The dipole moment μ_z of 7-aminocoumarin from energy bounds alone

7-Aminocoumarin, C₉H₇NO₂, has the SMILES Nc1ccc2ccc(=O)oc2c1, whose order numbers its heavy atoms. It is held planar, with these (y, z) in Å: N1 (1.40, −3.08), C2 (0.68, −1.92), C3 (−0.74, −1.95), C4 (−1.46, −0.78), C5 (−0.83, 0.48), C6 (−1.51, 1.74), C7 (−0.81, 2.91), C8 (0.64, 2.93), O9 (1.35, 3.91), O10 (1.27, 1.68), C11 (0.58, 0.50), C12 (1.33, −0.67), H on N1 (2.41, −3.07), H on N1 (0.94, −3.98). The other hydrogens lie on the outer bisectors, with C–H = 1.09 Å. Ĥ is the Coulomb Hamiltonian of 6 of its 14 valence π electrons (78 electrons in all are frozen) in 8 orbitals: π₅² π₆² π₇² of Hartree–Fock (RHF) in 6-31G, and the 5 virtual π combinations closest to the STO-3G space. Its rounded integrals define a finite-basis problem, not the continuum one. Energies are in mEh, with totals counted from E(RHF) = −548.848 Eh. The Fock levels are π₅ −398 (21% each on C6 and C7), π₆ −348 (35% on C12), π₇ −290 (23% on C5), π₈ 133 (27% on C6), π₉ 210 (33% on C11), π₁₀ 242 (18% on C8), π₁₁ 350 (22% each on C7 and C8) and π₁₂ 461 (20% on C5). Percentages are uncertified weights of orbitals on atoms and, below, of vectors in excitations i → a of the RHF determinant (only the largest are listed).

ψ is the lowest of 1176 ¹A′ states (in Cs), and A is the dipole moment μ_z, Σqz over all charges q, about the centre of nuclear charge (in D). Operators are projected on these states. Enclose ⟨A⟩ in ψ from the concavity of the lowest energy of Ĥ + λA, using a sharp floor under the second level and these trial states, found anew at each λ in fixed orbitals: configuration interaction truncated by excitation rank. Bounds are rounded outwards. Widths are taken from the printed bounds; other table entries, intermediate steps and diagnostics use unrounded values.

As exceptions, the worked example's bounds on ⟨A⟩, its δ, each λ* and ratios quoted in the text come from the printed numbers. The Ritz bound U is rounded up, and Temple's L down.

Shell by shell, RHF gives −18.337 (frozen electrons) − 2×0.347 (π₅) + 2×4.070 (π₆) + 2×1.996 (π₇) ≈ −6.90. A's spectrum lies between A₋ = −79 and A₊ = 40. With ψ as a trial state, the lowest ¹A′ level of Ĥ + λ(A + 6.9) obeys E₀(λ) ≤ E₀(0) + λ(⟨A⟩ + 6.9). So ⟨A⟩ is enclosed by a Ritz bound U ≥ E₀(0) and Temple's L = E − σ²/(β − E) ≤ E₀(±λ), where E and σ are a trial state's mean energy and spread. β is the second level (at λ = 0, 45% π₇ → π₈) rounded down, and is proved by an untimed Cholesky factorization after lifting the lowest state. λ is in mEh per D.

CISDT (466 functions) has U = −44.02. At λ = 5, L = −49.509 − 43.363²/(166 + 49.509) ≈ −58.24, so ⟨A⟩ ≥ −6.9 + (−58.24 + 44.02)/5 ≈ −9.8. At λ = −5, L = −51.139 − 45.477²/(194 + 51.139) ≈ −59.58, so ⟨A⟩ ≤ −6.9 + (−44.02 + 59.58)/5 ≈ −3.7.
λ | E | σ | β | L | ⟨A⟩
−20 | −139.81 | 36.2 | 56 | −146.51 | ≤ −1.7
−10 | −69.56 | 43.3 | 167 | −77.50 | ≤ −3.5
−5 | −51.14 | 45.5 | 194 | −59.58 | ≤ −3.7
−2 | −45.45 | 45.8 | 201 | −53.97 | ≤ −1.9
−1 | −44.49 | 45.7 | 202 | −52.98 | ≤ 2.1
0 | −44.02 | 45.5 | 201 | −52.49 | –
1 | −44.05 | 45.3 | 198 | −52.52 | ≥ −15.4
2 | −44.59 | 44.9 | 192 | −53.12 | ≥ −11.5
5 | −49.51 | 43.4 | 166 | −58.24 | ≥ −9.8
10 | −70.20 | 40.2 | 104 | −79.49 | ≥ −10.5
20 | −174.58 | 46.3 | −44 | −190.99 | ≥ −14.3

Summed over excited states, the uncertified curvature −E₀″(0) is χ = 2×4.05²/247 (45% π₇ → π₈) + 2×4.53²/261 (41% π₇ → π₈) + 2×4.45²/378 (32% π₆ → π₉) + 2×2.75²/404 (25% π₆ → π₉) + … ≈ 0.494. If the uncertainty δ = U − L(0) = 8.47 and χ stayed constant, ±λ would give a width of 2δ/λ + χλ, which is least, 5.8, at λ* = √(16.94/0.494) ≈ 5.9. Of the actual 6.1, rounding aside, about 49% comes from the errors of L, 42% from curvature and the rest from the error of U.

For each trial space, trying round λ in a range set by λ*, the excitation gap and A's spread, and with the width in units of 0.242, the distance from RHF's −6.899 to the uncertified true −6.657:
trial | dimension | ms each | δ | λ* | best λ tried | lower | upper | width
RHF | 1 | <0.1 | 180 | 27 | ±10 | −52 | 21 | 300
CISD | 136 | 1 | 12 | 7.0 | ±5 | −11.0 | −2.6 | 35
CISDT | 466 | 11 | 8.5 | 5.9 | ±5 | −9.8 | −3.7 | 25
CISDTQ | 901 | 80 | 0.21 | 0.92 | ±1 | −7.11 | −6.19 | 3.8
CISDTQ5 | 1126 | 160 | 0.082 | 0.58 | ±0.5 | −6.95 | −6.37 | 2.4

From CISDT to CISDTQ5, δ shrinks 100-fold and the width 11-fold. Every interval contains the RHF value, −6.899, so the direction of the correlation shift is not decided. ⟨A⟩ is negative, as CISD is the first to prove. Of the uncertified shift, 0.242, changes of occupation (chiefly π₅ −0.029, π₆ −0.046, π₇ −0.048, π₈ +0.039 and π₉ +0.039) supply −0.353. The other 0.595 is off-diagonal, A_pq times the density matrix, with its largest terms from π₇–π₈ (2×5.46×0.0244 ≈ 0.27), π₈–π₁₀ (2×7.00×0.0108 ≈ 0.15) and π₆–π₉ (2×3.73×(−0.0193) ≈ −0.14).